Effective mass along ∇x from the ground state's density, in a square lattice with plane group p4

In the infinite continuum, H = −∇² + (∇²√ρ)/√ρ has ground state √ρ, where

ρ = 1 − 0.4 C₁ − 0.4 C₂ + 0.4 C₃ − 0.15 C₄
C₁ = cos x + cos y
C₂ = cos x cos y
C₃ = cos 2x + cos 2y
C₄ = cos(2x − y) + cos(x + 2y)

For small k along ∇x the lowest band is φ|k|². Bound φ = m/m*, which is also a mean-field condensate's superfluid fraction at this density.

Bounds are rounded outwards (lower ones down, upper ones up). Percentages come from the printed numbers.

For periodic u, the state √ρ exp(iκ(x + u)) has energy κ²J, where J = ⟨ρ|∇(x + u)|²⟩ is a mean over the cell. The best u is exact to order κ², so φ = min J. Subdividing the cell proves 0.1 ≤ ρ ≤ 2.51, so φ ≥ 0.1. By Cauchy–Schwarz, any conserved current also gives a lower bound. A uniform one gives φ ≥ 1/⟨1/ρ⟩ ≥ 0.56, and straight streamlines (Leggett) the mean of each line's harmonic mean, φ ≥ 0.77. At fixed x, ρ averages to 1 − 0.4 cos x + 0.4 cos 2x, so the best u(x) gives the harmonic mean of that, φ ≤ 0.87.

Any u has a residual r = ∇·ρ∇(x + u), and correcting it would lower J by exactly ⟨r (−∇·ρ∇)⁻¹ r⟩. Replacing ρ there by its extremes puts the minimum between J − R/0.1 and J − R/2.51, where R = ⟨r (−∇²)⁻¹ r⟩. These 23 waves are needed, with −∇²f = tf:

wave | t | mean square
f₁ = sin x | 1 | 1/2
f₂ = sin(x + y) | 2 | 1/2
f₃ = sin(x − y) | 2 | 1/2
f₄ = sin 2x | 4 | 1/2
f₅ = sin(2x − y) | 5 | 1/2
f₆ = sin(x + 2y) | 5 | 1/2
f₇ = sin y | 1 | 1/2
f₈ = sin 2y | 4 | 1/2
f₉ = sin(2x + y) | 5 | 1/2
f₁₀ = sin(x − 2y) | 5 | 1/2
f₁₁ = sin(2x + 2y) | 8 | 1/2
f₁₂ = sin(2x − 2y) | 8 | 1/2
f₁₃ = sin 3x | 9 | 1/2
f₁₄ = sin 3y | 9 | 1/2
f₁₅ = sin(3x + y) | 10 | 1/2
f₁₆ = sin(3x − y) | 10 | 1/2
f₁₇ = sin(x + 3y) | 10 | 1/2
f₁₈ = sin(x − 3y) | 10 | 1/2
f₁₉ = sin(3x + 2y) | 13 | 1/2
f₂₀ = sin(3x − 2y) | 13 | 1/2
f₂₁ = sin(2x + 3y) | 13 | 1/2
f₂₂ = sin 4x | 16 | 1/2
f₂₃ = sin(4x − y) | 17 | 1/2

∇x·∇C₁ = −f₁, ∇x·∇C₂ = −0.5 f₂ − 0.5 f₃, ∇x·∇C₃ = −2 f₄ and ∇x·∇C₄ = −2 f₅ − f₆. So u = 0 has r = 0.4 f₁ + 0.2 f₂ + 0.2 f₃ − 0.8 f₄ + 0.3 f₅ + 0.15 f₆ and R = 0.4²×(1/2)/1 + 0.2²×(1/2)/2 + 0.2²×(1/2)/2 + 0.8²×(1/2)/4 + 0.3²×(1/2)/5 + 0.15²×(1/2)/5 ≈ 0.1913, giving −0.92 ≤ φ ≤ 0.93, which gains nothing from below. Next vary u in f₁, f₂, f₃ and f₄.

−∇·(C₁∇f₁) = (1/2) f₂ + (1/2) f₃ + f₄
−∇·(C₂∇f₁) = (1/2) f₅ + (1/2) f₉
−∇·(C₃∇f₁) = (1/2) f₁ + (1/2) f₆ + (1/2) f₁₀ + (3/2) f₁₃
−∇·(C₄∇f₁) = (1/2) f₃ + f₁₁ + (3/2) f₁₆
−∇·(C₁∇f₂) = (1/2) f₁ + (3/2) f₆ + (1/2) f₇ + (3/2) f₉
−∇·(C₂∇f₂) = (1/2) f₄ + (1/2) f₈ + f₁₁
−∇·(C₃∇f₂) = 2 f₁₅ + 2 f₁₇
−∇·(C₄∇f₂) = (1/2) f₇ − (1/2) f₁₀ + (3/2) f₁₃ + (5/2) f₂₁
−∇·(C₁∇f₃) = (1/2) f₁ + (3/2) f₅ − (1/2) f₇ + (3/2) f₁₀
−∇·(C₂∇f₃) = (1/2) f₄ − (1/2) f₈ + f₁₂
−∇·(C₃∇f₃) = 2 f₁₆ + 2 f₁₈
−∇·(C₄∇f₃) = (1/2) f₁ + (1/2) f₉ − (3/2) f₁₄ + (5/2) f₂₀
−∇·(C₁∇f₄) = f₁ + 2 f₅ + 2 f₉ + 3 f₁₃
−∇·(C₂∇f₄) = (1/2) f₂ + (1/2) f₃ + (3/2) f₁₅ + (3/2) f₁₆
−∇·(C₃∇f₄) = 2 f₁₁ + 2 f₁₂ + 4 f₂₂
−∇·(C₄∇f₄) = f₁₀ + 3 f₁₉ + 4 f₂₃

With coefficients c₁, c₂, c₃ and c₄, J = 1 − 0.4 c₁ − 0.2 c₂ − 0.2 c₃ + 0.8 c₄ + 0.6 c₁² − 0.2 c₁c₂ − 0.275 c₁c₃ − 0.4 c₁c₄ + c₂² − 0.2 c₂c₄ + c₃² − 0.2 c₃c₄ + 2 c₄². Near its minimum, u = 0.33 f₁ + 0.12 f₂ + 0.13 f₃ − 0.15 f₄ has J ≈ 0.847 and
r = 0.00375 f₁ − 0.004 f₂ + 0.00075 f₃ − 0.018 f₄ + 0.324 f₅ + 0.156 f₆ + 0.007 f₇ − 0.002 f₈ + 0.02775 f₉ − 0.0195 f₁₀ + 0.2175 f₁₁ + 0.172 f₁₂ − 0.351 f₁₃ − 0.02925 f₁₄ − 0.186 f₁₅ − 0.11975 f₁₆ − 0.096 f₁₇ − 0.104 f₁₈ − 0.0675 f₁₉ + 0.04875 f₂₀ + 0.045 f₂₁ + 0.24 f₂₂ − 0.09 f₂₃.
Then R ≈ 0.0307 (its largest parts being 34% from f₅, 22% from f₁₃ and 9.6% from f₁₁), so 0.54 ≤ φ ≤ 0.84. The best u has the symmetry of ∇x·∇ρ, and all such waves up to a cutoff give:

symmetrized waves in u | J ≤ | φ ≥ | φ ≤ | width/(1 − φ) | time
10 with t ≤ 5 | 0.84 | 0.63 | 0.83 | 102% | 0.8 ms
22 with t ≤ 13 | 0.813 | 0.753 | 0.810 | 29% | 0.7 ms
50 with t ≤ 32 | 0.8049 | 0.7950 | 0.8045 | 4.8% | 1 ms
112 with t ≤ 72 | 0.8033 | 0.8019 | 0.8033 | 0.71% | 2 ms
248 with t ≤ 157 | 0.803031 | 0.802948 | 0.803028 | 0.041% | 4 ms
422 with t ≤ 265 | 0.8030151 | 0.8030081 | 0.8030148 | 0.0034% | 9 ms

So 1.245307 ≤ m*/m ≤ 1.245318. Second order in ρ − 1 gives 1 − 0.1913, which is provably too high, by about 2.9% of 1 − φ.

Changing the modulation gives:

ρ | second order | certified φ
1 − 0.2 C₁ − 0.2 C₂ + 0.2 C₃ − 0.075 C₄ | 0.952 | [0.954, 0.955]
1 + 0.2 C₁ + 0.2 C₂ − 0.2 C₃ + 0.075 C₄ | 0.952 | [0.943, 0.944]
1 − 0.4 C₂ + 0.4 C₃ − 0.15 C₄ | 0.889 | [0.878, 0.879]
1 − 0.4 C₁ + 0.4 C₃ − 0.15 C₄ | 0.829 | [0.846, 0.847]
1 − 0.4 C₁ − 0.4 C₂ + 0.4 C₃ | 0.820 | [0.821, 0.822]